XY triangular-lattice fragment of six spins with a mode that stretches one bond and shortens another

With Pauli matrices X, Y, Z, and no cut-off on the quanta, whose energy is the unit,
H = h + a†a + gV(a + a†), g = 0.3,
h = Z₁ + Z₂ + Z₃ + Z₄ + Z₅ + Z₆ − 0.5(X₁X₂ + Y₁Y₂ + X₂X₃ + Y₂Y₃ + X₂X₆ + Y₂Y₆ + X₃X₄ + Y₃Y₄ + X₃X₅ + Y₃Y₅ + X₄X₅ + Y₄Y₅),
V = −X₁X₂ − Y₁Y₂ + X₃X₅ + Y₃Y₅.
Enclose the lowest energy E.

Bounds, which may include a small safety margin, are rounded outwards (lower ones down, upper ones up). Gaps come from the printed numbers.

h has the lowest level −6.2784. With |A|² = A†A, dropping |a + gV|² leaves h − 0.09V² ≥ −6.560, where
V² = 4 − 2(Z₁Z₂ + Z₃Z₅) − 2(X₁X₂X₃X₅ + X₁X₂Y₃Y₅ + Y₁Y₂X₃X₅ + Y₁Y₂Y₃Y₅).
The bound ignores the commutators
C = [h, V] = −i(X₁Z₂Y₃ − Y₁Z₂X₃ + X₁Z₂Y₆ − Y₁Z₂X₆ + X₂Z₃Y₅ − Y₂Z₃X₅ − X₃Y₄Z₅ + Y₃X₄Z₅ + Z₃X₄Y₅ − Z₃Y₄X₅),
D = [V, C] = 4(X₂X₃ + Y₂Y₃) + 2(X₂X₆ + Y₂Y₆ + X₃X₄ + Y₃Y₄ + X₄X₅ + Y₄Y₅) + 4(X₁Z₂Z₃X₅ + Y₁Z₂Z₃Y₅),
C†C = 10 − 2(Z₁Z₃ + Z₁Z₆ − X₂X₄ − Y₂Y₄ + Z₂Z₅ + Z₃Z₄ − X₃X₅ − Y₃Y₅ − X₃X₆ − Y₃Y₆ + Z₄Z₅) − 2(X₁X₂X₃X₅ + X₁Y₂X₃Y₅ + Y₁X₂Y₃X₅ + Y₁Y₂Y₃Y₅ − X₁Z₂X₄Z₅ − Y₁Z₂Y₄Z₅ − X₂X₃X₄X₅ − X₂Y₃Y₄X₅ − Y₂X₃X₄Y₅ − Y₂Y₃Y₄Y₅) − 2(X₁Z₂X₃Y₄Z₅Y₆ − X₁Z₂Y₃X₄Z₅Y₆ − X₁Z₂Z₃X₄Y₅Y₆ + X₁Z₂Z₃Y₄X₅Y₆ − Y₁Z₂X₃Y₄Z₅X₆ + Y₁Z₂Y₃X₄Z₅X₆ + Y₁Z₂Z₃X₄Y₅X₆ − Y₁Z₂Z₃Y₄X₅X₆).

Eigenstates have ⟨[H, Va]⟩ = ⟨(C − V)a − gV²⟩ = 0. Adding cg times this and its adjoint turns the square into |a + g(1 − c)V − gcC|², and leaves h − g²[(1 + c²)V² − c(1 − c)D + c²C†C]. Its lowest level, a lower bound on E for any c, is at least −6.495 at c = 0.1, −6.480 at 0.15, −6.476 at 0.2, −6.484 at 0.25 and −6.503 at 0.3 (near the best of eleven values tried, 20 ms in all). For c = 0.2 the operator is
h − 0.0936V² + 0.0144D − 0.0036C†C = −0.4104 + Z₁ + Z₂ + Z₃ + Z₄ + Z₅ + Z₆ − 0.5(X₁X₂ + Y₁Y₂) + 0.1872(Z₁Z₂ + Z₃Z₅) + 0.0072(Z₁Z₃ + Z₁Z₆ − X₂X₄ − Y₂Y₄ + Z₂Z₅ + Z₃Z₄ − X₃X₆ − Y₃Y₆ + Z₄Z₅) − 0.4424(X₂X₃ + Y₂Y₃) − 0.4712(X₂X₆ + Y₂Y₆ + X₃X₄ + Y₃Y₄ + X₄X₅ + Y₄Y₅) − 0.5072(X₃X₅ + Y₃Y₅) + 0.1944(X₁X₂X₃X₅ + Y₁Y₂Y₃Y₅) + 0.1872(X₁X₂Y₃Y₅ + Y₁Y₂X₃X₅) + 0.0072(X₁Y₂X₃Y₅ + Y₁X₂Y₃X₅ − X₁Z₂X₄Z₅ − Y₁Z₂Y₄Z₅ − X₂X₃X₄X₅ − X₂Y₃Y₄X₅ − Y₂X₃X₄Y₅ − Y₂Y₃Y₄Y₅) + 0.0576(X₁Z₂Z₃X₅ + Y₁Z₂Z₃Y₅) + 0.0072(X₁Z₂X₃Y₄Z₅Y₆ − X₁Z₂Y₃X₄Z₅Y₆ − X₁Z₂Z₃X₄Y₅Y₆ + X₁Z₂Z₃Y₄X₅Y₆ − Y₁Z₂X₃Y₄Z₅X₆ + Y₁Z₂Y₃X₄Z₅X₆ + Y₁Z₂Z₃X₄Y₅X₆ − Y₁Z₂Z₃Y₄X₅X₆).

The adiabatic bound works with the coordinate q = (a + a†)/2 instead. The zero-point energy of an oscillator of frequency κ gives a†a ≥ (1 − κ²)q² − (1 − κ)/2, and what is left can be minimized at each q. The lowest level of h + 0.6qV is concave in q, so it lies above its chords, and its slope is at most 2.4 in size. At q = −1.4, −1.2, …, 1.4 it is at least −7.434, −7.238, −7.048, −6.866, −6.693, −6.533, −6.391, −6.279, −6.217, −6.23, −6.322, −6.47, −6.649, −6.846, −7.054. With κ = 0.6 the worst piece is −6.174 + 0.865q + 0.64q² − 0.2, at q ≈ −0.676, so E ≥ −6.667. A finer and wider grid gives −6.665 at κ = 0.6, and a coherent state at q = −0.35 gives E ≤ −6.372.

Ritz gives −6.407 with 1 quantum, −6.4268 with 2 and −6.429554 with 4. From below, E ≥ x if every 64×64 pivot Fₙ = h + n − x − (n + 1)g²VFₙ₊₁⁻¹V is positive, where a completed square shows Fₙ ≥ n/2 for large n. With that and Ritz at 18 quanta, E is in [−6.4295704, −6.4295703] (80 ms). Relative to the shift from h's level (≈ 0.151) the gaps are 86% (square), 31% (commutator) and 156% (adiabatic).

uncertified means | h | V² | D | C†C
lowest level at c = 0 | −6.27 | 3.20 | 9.76 | 12.23
at c = 0.2 | −6.27 | 3.19 | 9.56 | 12.28
Ritz state, with ⟨a†a⟩ ≈ 0.12 | −6.22 | 3.14 | 8.64 | 12.16

As g varies, with the lower bounds on the left:
g | square | commutator (c) | adiabatic (κ) | E | coherent state
0.075 | −6.296 | −6.291 (0.2) | −6.346 (0.93) | [−6.288, −6.287] | −6.281
0.15 | −6.348 | −6.327 (0.2) | −6.433 (0.82) | [−6.314, −6.313] | −6.293
0.225 | −6.435 | −6.388 (0.2) | −6.538 (0.7) | [−6.360, −6.359] | −6.320
0.3 | −6.560 | −6.476 (0.2) | −6.665 (0.6) | [−6.430, −6.429] | −6.372
0.45 | −6.930 | −6.745 (0.2) | −7.002 (0.35) | [−6.667, −6.666] | −6.604
0.6 | −8.384 | −8.296 (0.05) | −8.691 (0.05) | [−8.220, −8.219] | −8.201